Relaxation rate of a kinetically constrained three-state chain

In equilibrium the sites of an infinite chain independently hold 0, 1 or 2, with probabilities 1/3, 1/3 and 1/3. Site i is redrawn at rate 1 in the surroundings 0·0, 0·1, 0·2, 1·0, 1·1, 1·2, 2·1 (the dot is site i), and is frozen otherwise. Bound the generator's gap Δ.

All bounds are rounded outwards (lower ones down, upper ones up). The percentage width comes from the printed bounds.

Minus the generator is H = Σhᵢ, where hᵢ = g(1 − average over site i), and the rate g depends on the context, which is written with a dot for that site. A site with 1 on its right is always mobile, so that string can spread to free any site, and only constants are invariant.

On 2 free sites (in parentheses) between fixed ones, the slowest blocks of H are
2(00,01,02,10,11,12,21)0 (and 1 more with this spectrum): [[2,−1,−1,0,0,0,0], [−1,4,−1,0,−1,0,−1], [−1,−1,2,0,0,0,0], [0,0,0,2,−1,−1,0], [0,−1,0,−1,4,−1,−1], [0,0,0,−1,−1,2,0], [0,−1,0,0,−1,0,2]]/3, characteristic polynomial x(x − 1)²(3x² − 6x + 1)(9x² − 18x + 7), eigenvalues 0, (3 − √6)/3, (3 − √2)/3, 1 (×2), (3 + √2)/3, …
2(00,01,02,10,11,12,20,21,22)1: [[2,−1,−1,0,0,0,0,0,0], [−1,4,−1,0,−1,0,0,−1,0], [−1,−1,2,0,0,0,0,0,0], [0,0,0,2,−1,−1,0,0,0], [0,−1,0,−1,4,−1,0,−1,0], [0,0,0,−1,−1,2,0,0,0], [0,0,0,0,0,0,2,−1,−1], [0,−1,0,0,−1,0,−1,4,−1], [0,0,0,0,0,0,−1,−1,2]]/3, characteristic polynomial x(x − 1)⁴(3x² − 6x + 1)², eigenvalues 0, (3 − √6)/3 (×2), 1 (×4), (3 + √6)/3 (×2)

Upper bounds. A test function Σₓe^(ikx)uₓ gives Δ ≤ f/S, its Dirichlet form over its variance, per site. Below, [w] is 1 where the string w occurs and 0 elsewhere. For u = [222] at k = 0, f sums probability × rate × |change|² over one direction of each move that contributes: 0(2→0)22 1/81 × 1/3 × 1; 0(2→1)22 1/81 × 1/3 × 1; 1(2→0)22 1/81 × 1/3 × 1; 1(2→1)22 1/81 × 1/3 × 1; 22(2→0)1 1/81 × 1/3 × 1; 22(2→1)1 1/81 × 1/3 × 1. S is the Fourier sum of the covariances at all distances. The best few distinct bounds from each length of string, with k the best multiple of π/2 or π/3 for each u:
u | mean | covariance at distance 0, 1, … | k | S | f | Δ ≤
[0] | 1/3 | 2/9 | 0 | 2/9 | 14/81 | 7/9
[20] | 1/9 | 8/81, −1/81 | π | 10/81 | 2/27 | 3/5
[22] | 1/9 | 8/81, 2/81 | 0 | 4/27 | 2/27 | 1/2
[220] | 1/27 | 26/729, −1/729, −1/729 | π/2 | 28/729 | 2/81 | 9/14
[222] | 1/27 | 26/729, 8/729, 2/729 | 0 | 46/729 | 2/81 | 9/23
Optimizing u on 1, 2, 3, 4, 5 sites (2, 6, 18, 54, 162 parameters, 0.1 s) gives Δ ≤ 7/9, 0.449, 0.304, 0.247, 0.213 at k = 0.

Lower bounds. Let εₘ be the least nonzero level of m consecutive terms with the worst fixed boundary. Terms more than 1 apart commute, so their products are ≥ 0, and ‖h‖ ≤ 1. Squaring the block and adding its translates, as Knabe did, then gives Δ ≥ (mεₘ − 1)/(m − 1), which no length below makes positive. More flexibly, a semidefinite program makes Σᵢⱼhᵢhⱼ/(m − |i − j|) − γΣhᵢ/m + Y⊗1 − 1⊗Y ≥ 0 on the block, where Y acts on the excited states of m − 1 terms, within each class of strings that they connect. Over all translates Y cancels and only distant products are missing, so H² ≥ γH and Δ ≥ γ.
m | largest matrix | εₘ ≥ | that boundary | unknowns in Y | γ | seconds
2 | 9 | 0.1835 | 2…0 | 21 | fails (≈ −0.23) | 0.03
3 | 27 | 0.0756 | 2…1 | 294 | 0.0163 | 0.1
4 | 81 | 0.0524 | 2…1 | 3057 | 0.0214 | 7
5 | 243 | 0.0417 | 2…1 | – | not run | 0.2

What mattered at m = 3. Each version of that inequality is limited by a worst block state (uncertified), whose products at distance 0, 1, … add up to about the best γ, in units of its energy. With Y = 0 it has 22, 55, 23% of its energy on successive terms, whereas Y forces equal shares.
version | % of its energy in the leading contexts | products by distance | γ
Y = 0 | 2·1: 78, 1·1: 10, 0·1: 9, 0·0: 1, the rest: 2 | 1.000, −1.419, 0.127 | none
no products beyond distance 1 | 2·1: 75, 1·1: 10, 1·0: 6, 1·2: 6, the rest: 3 | 1.000, −1.178 | none
full | 2·1: 81, 1·1: 6, 1·0: 5, 1·2: 4, the rest: 4 | 1.0000, −1.1093, 0.1257 | 0.0163

So 0.0214 ≤ Δ ≤ 0.213, a width of 90% of the upper bound.